Ising model on the square lattice, with J₁, J₂, J₄ and h

The infinite square lattice consists of the integer points (x, y), with metric R² = x² + y². Each site has a spin σ = ±1, and H = Σ J σᵢσⱼ − Σ h σᵢ, counting each pair once, with couplings labelled by symmetry class.

class | R² | example | pairs per site
1 | 1 | (0,0) to (1,0) | 2
2 | 2 | (0,0) to (1,1) | 2
4 | 5 | (0,0) to (2,1) | 4

Bound the ground-state energy per site, E₀, for (J₁, J₂, J₄, h) = (3, 2, −1, 14), (−5, 2, 1, 1), (6, 1, −1, 14), (4, 1, −2, 1), (3, 2, 1, 17), (−3, 1, 1, 5), (−5, 5, 1, 4) and (−3, 1, −1, 1).

With spatial averages M = ⟨σ⟩ and C = ⟨σᵢσⱼ⟩, the energy per site is E = 2J₁C₁ + 2J₂C₂ + 4J₄C₄ − hM. An inequality that holds in every state of a small cluster can be averaged over all the cluster's symmetry images. That makes it a linear constraint on these moments in any configuration, periodic or not. Below, a, b, c, … are the values on a cluster's sites, in order, and brackets give the classes of their pairs. Each step adds a constraint that the last optimum violates, and minimizes E again. The steps were picked from a wider search, with the final certificate known.

For (3, 2, −1, 14), E = −14M + 6C₁ + 4C₂ − 4C₄. Term by term, E ≥ −28 at the moments (M, C₁, C₂, C₄) = (1, −1, −1, 1).
On the pair a (0,0), b (1,0) [in class 1], L₁ = ⟨(1−a)(1−b)⟩ = 1 − 2M + C₁ ≥ 0. It was −2 at the last optimum; now linear programming gives E ≥ −16 at (1, 1, −1, 1).
On (0,0), (1,1) [in class 2], L₂ = ⟨(1−a)(1−b)⟩ = 1 − 2M + C₂ ≥ 0. It was −2; now E ≥ −14 at (0, −1, −1, 1).
On the triangle a (0,0), b (2,1), c (1,2) [bc in class 2; ab, ac in 4], ⟨(b+c−a)²⟩ = 3 + 2C₂ − 4C₄ ≥ 1, as the sum is odd, so L₃ = 1 + C₂ − 2C₄ ≥ 0. It was −2; now E ≥ −10 at (0, −1, −1, 0).
On (0,0), (1,0), (0,1) [ab, ac in 1; bc in 2], (a+b+c)² ≥ 1 gives L₄ = 1 + 2C₁ + C₂ ≥ 0. It was −2; now E ≥ −28/3 at (1/3, −1/3, −1/3, 1/3).
On the square a (0,0), b (1,0), c (0,1), d (1,1) [ab, ac, bd, cd in 1; ad, bc in 2], ⟨(a+b+c+d−1)²⟩ = 5 − 8M + 8C₁ + 4C₂ ≥ 1, so L₅ = 1 − 2M + 2C₁ + C₂ ≥ 0. It was −2/3; now E ≥ −9 at (1/2, 0, 0, 1/2).
The certificate is E + 9 = 5L₁ + (3/2)L₂ + 2L₃ + (1/2)L₅, in which no term is negative. From above, a search of periodic cells suggests σ = −1 only where 2x + y ≡ 0 mod 4 (4-site cell). Per cell 4 of 8, 4 of 8 and 4 of 16 pairs are antiparallel, which matches the optimum, so E₀ = −9.
Relative to the ordering energy (a uniformly random configuration’s energy minus this one’s), 9, the gap went 211%, 78%, 56%, 11%, 3.7%, 0, and dropping one constraint reopens it to 56% (L₁), 33% (L₂), 22% (L₃) or 3.7% (L₅). For general couplings the multipliers are (h − 4J₂ − 4J₄)/2 on L₁, (4J₂ + 4J₄ + h − 4J₁)/4 on L₂, −2J₄ on L₃ and (4J₁ + 4J₂ + 4J₄ − h)/4 on L₅. Varying h alone, the proof holds for 8 ≤ h ≤ 16. Above 16 the structure is beaten by σ = +1 everywhere, with moments (1, 1, 1, 1).

For (−5, 2, 1, 1), E = −M − 10C₁ + 4C₂ + 4C₄. With L₁ to L₅, E ≥ −18 at (0, 1, −1, −1).
On the sites of L₄, (b+c−a)² ≥ 1 gives L₆ = 1 − 2C₁ + C₂ ≥ 0. It was −2; now E ≥ −11 at (1, 1, 1, −1).
On (0,0), (2,1) [in class 4], L₇ = ⟨(1−a)(1−b)⟩ = 1 − 2M + C₄ ≥ 0. It was −2; now E ≥ −10 at (0, 1, 1, −1).
On (0,0), (1,0), (2,1) [ab in 1; bc in 2; ac in 4], (a−b+c)² ≥ 1 gives L₈ = 1 − C₁ − C₂ + C₄ ≥ 0. It was −2; now E ≥ −26/3 at (0, 1/3, −1/3, −1).
On the sites of L₃, (a+b+c)² ≥ 1 gives L₉ = 1 + C₂ + 2C₄ ≥ 0. It was −4/3; now E ≥ −29/4 at (1/4, 1/2, 0, −1/2).
On a (−1,−1), b (0,0), c (1,0), d (0,1) [bc, bd in 1; ab, cd in 2; ac, ad in 4], ⟨(a−b+c+d−1)²⟩ = 5 − 4M − 4C₁ + 4C₄ ≥ 1, so L₁₀ = 1 − M − C₁ + C₄ ≥ 0. It was −1/4; now E ≥ −7 at (0, 1/2, 0, −1/2).
The certificate is E + 7 = 4L₆ + L₈ + L₉ + L₁₀. Take σ = −1 only where y ≡ 0, 1 mod 4 (4-site cell). Per cell 2 of 8, 4 of 8 and 12 of 16 pairs are antiparallel, which matches the optimum, so E₀ = −7.
Relative to the ordering energy, 7, the gap went 157%, 57%, 43%, 24%, 3.6%, 0, and dropping one constraint reopens it to 100% (L₆), 29% (L₈), 19% (L₉) or 3.6% (L₁₀). The simpler choice of σ = −1 only where y ≡ 0 mod 3 (3-site cell) has moments (1/3, 1/3, −1/3, −1/3), so the certificate's nonzero term is L₈ = 2/3, and it lies 2/3 above the lower bound.

For (6, 1, −1, 14), E = −14M + 12C₁ + 2C₂ − 4C₄. With L₁ to L₁₀, E ≥ −14 at (0, −1, 1, 1).
On the sites of L₈, (a+b−c)² ≥ 1 gives L₁₁ = 1 + C₁ − C₂ − C₄ ≥ 0. It was −2; now E ≥ −10 at (2/5, −1/5, 1/5, 3/5).
On the sites of L₁₀, ⟨(b+c+d−a−1)²⟩ = 5 − 4M + 4C₁ − 4C₄ ≥ 1, so L₁₂ = 1 − M + C₁ − C₄ ≥ 0. It was −1/5; now E ≥ −28/3 at (1/3, −1/3, 1/3, 1/3).
The certificate is E + 28/3 = (8/3)L₁ + (8/3)L₅ + (2/3)L₁₁ + (10/3)L₁₂. Take σ = −1 only where x − y ≡ 0 mod 3 (3-site cell). Per cell 4 of 6, 2 of 6 and 4 of 12 pairs are antiparallel, which matches the optimum, so E₀ = −28/3.
Relative to the ordering energy, 28/3, the gap went 50%, 7.1%, 0, and dropping one constraint reopens it to 11% (L₁), 14% (L₅), 7.1% (L₁₁) or 7.1% (L₁₂). As C₁ = −1/3 − (1/3)L₁ + (2/3)L₅ + (2/3)L₁₁ − (2/3)L₁₂, any configuration within ε of E₀ has −1/3 − (1/5)ε ≤ C₁ ≤ −1/3 + ε.

For (4, 1, −2, 1), E = −M + 8C₁ + 2C₂ − 8C₄. With L₁ to L₁₂, E ≥ −8 at (0, −1/2, 0, 1/2).
The certificate is E + 8 = (5/2)L₃ + 2L₄ + (1/2)L₅ + 3L₁₁. Take σ = −1 only where 2x + y ≡ 0, 1 mod 4 (4-site cell). Per cell 6 of 8, 4 of 8 and 4 of 16 pairs are antiparallel, which matches the optimum, so E₀ = −8.
Relative to the ordering energy, 8, dropping one constraint reopens the gap to 38% (L₃), 33% (L₄) or 63% (L₁₁). Dropping just L₅ costs nothing. For general couplings the multipliers are (2J₂ − J₁ − 6J₄)/4 on L₃, (3J₁ + 2J₂ + 2J₄ − 2h)/4 on L₄, h/2 on L₅ and (J₁ − 2J₂ − 2J₄)/2 on L₁₁. Varying h alone, the proof holds for 0 ≤ h ≤ 5.

For (3, 2, 1, 17), E = −17M + 6C₁ + 4C₂ + 4C₄. With L₁ to L₁₂, E ≥ −17/2 at (1/2, 0, 0, 0).
The certificate is E + 17/2 = (1/2)L₁ + (5/4)L₂ + (11/4)L₅ + 4L₇. Take σ = −1 only at (0,0), with periods (2,0), (0,2) (4-site 2×2 cell). Per cell 4 of 8, 4 of 8 and 8 of 16 pairs are antiparallel, which matches the optimum, so E₀ = −17/2.
Relative to the ordering energy, 17/2, dropping one constraint reopens the gap to 2.0% (L₁), 9.8% (L₂), 22% (L₅) or 24% (L₇). As C₁ = −(1/2)L₂ + (1/2)L₅, any configuration within ε of E₀ has −(2/5)ε ≤ C₁ ≤ (2/11)ε.

For (−3, 1, 1, 5), E = −5M − 6C₁ + 2C₂ + 4C₄. With L₁ to L₁₂, E ≥ −17/3 at (1/3, 1/3, −1/3, −1/3).
The certificate is E + 17/3 = (11/6)L₆ + (4/3)L₇ + (1/6)L₉ + (7/3)L₁₀. Take σ = −1 only where y ≡ 0 mod 3 (3-site cell). Per cell 2 of 6, 4 of 6 and 8 of 12 pairs are antiparallel, which matches the optimum, so E₀ = −17/3.
Relative to the ordering energy, 17/3, dropping one constraint reopens the gap to 41% (L₆), 5.9% (L₉) or 10% (L₁₀). Dropping just L₇ costs nothing. The simpler choice of σ = +1 everywhere has moments (1, 1, 1, 1), so the certificate's nonzero term is L₉ = 4, and it lies (1/6)·4 = 2/3 above the lower bound.

For (−5, 5, 1, 4), E = −4M − 10C₁ + 10C₂ + 4C₄. With L₁ to L₁₂, E ≥ −10 at (0, 0, −1, 0).
The certificate is E + 10 = 2L₂ + 5L₆ + 2L₉ + (1 + C₂). Take σ = −1 only where y ≡ 0 mod 2 (2-site cell). Per cell 2 of 4, 4 of 4 and 4 of 8 pairs are antiparallel, which matches the optimum, so E₀ = −10.
Relative to the ordering energy, 10, dropping one constraint reopens the gap to 4.0% (L₂), 100% (L₆) or 40% (L₉). For general couplings the multipliers are h/2 on L₂, −J₁ on L₆, 2J₄ on L₉ and (2J₁ + 4J₂ − 4J₄ − h)/2 on (1 + C₂). Varying J₄ alone, the proof holds for 0 ≤ J₄ ≤ 3/2. Above 3/2 the structure is beaten by σ = −1 only where y ≡ 0 mod 3 (3-site cell), with moments (1/3, 1/3, −1/3, −1/3).

For (−3, 1, −1, 1), E = −M − 6C₁ + 2C₂ − 4C₄. With L₁ to L₁₂, E ≥ −9 at (1, 1, 1, 1).
The certificate is E + 9 = (1/2)L₂ + (3/2)L₃ + 6(1 − C₁) + (1 − C₄). Take σ = +1 everywhere. Per cell 0 of 2, 0 of 2 and 0 of 4 pairs are antiparallel, which matches the optimum, so E₀ = −9.
As M = 1 − (1/2)L₂ + (1/2)L₃ − (1 − C₄), and M ≤ 1 always, any configuration within ε of E₀ has 1 − ε ≤ M ≤ 1.

The searches whose results were kept took 0.5 s.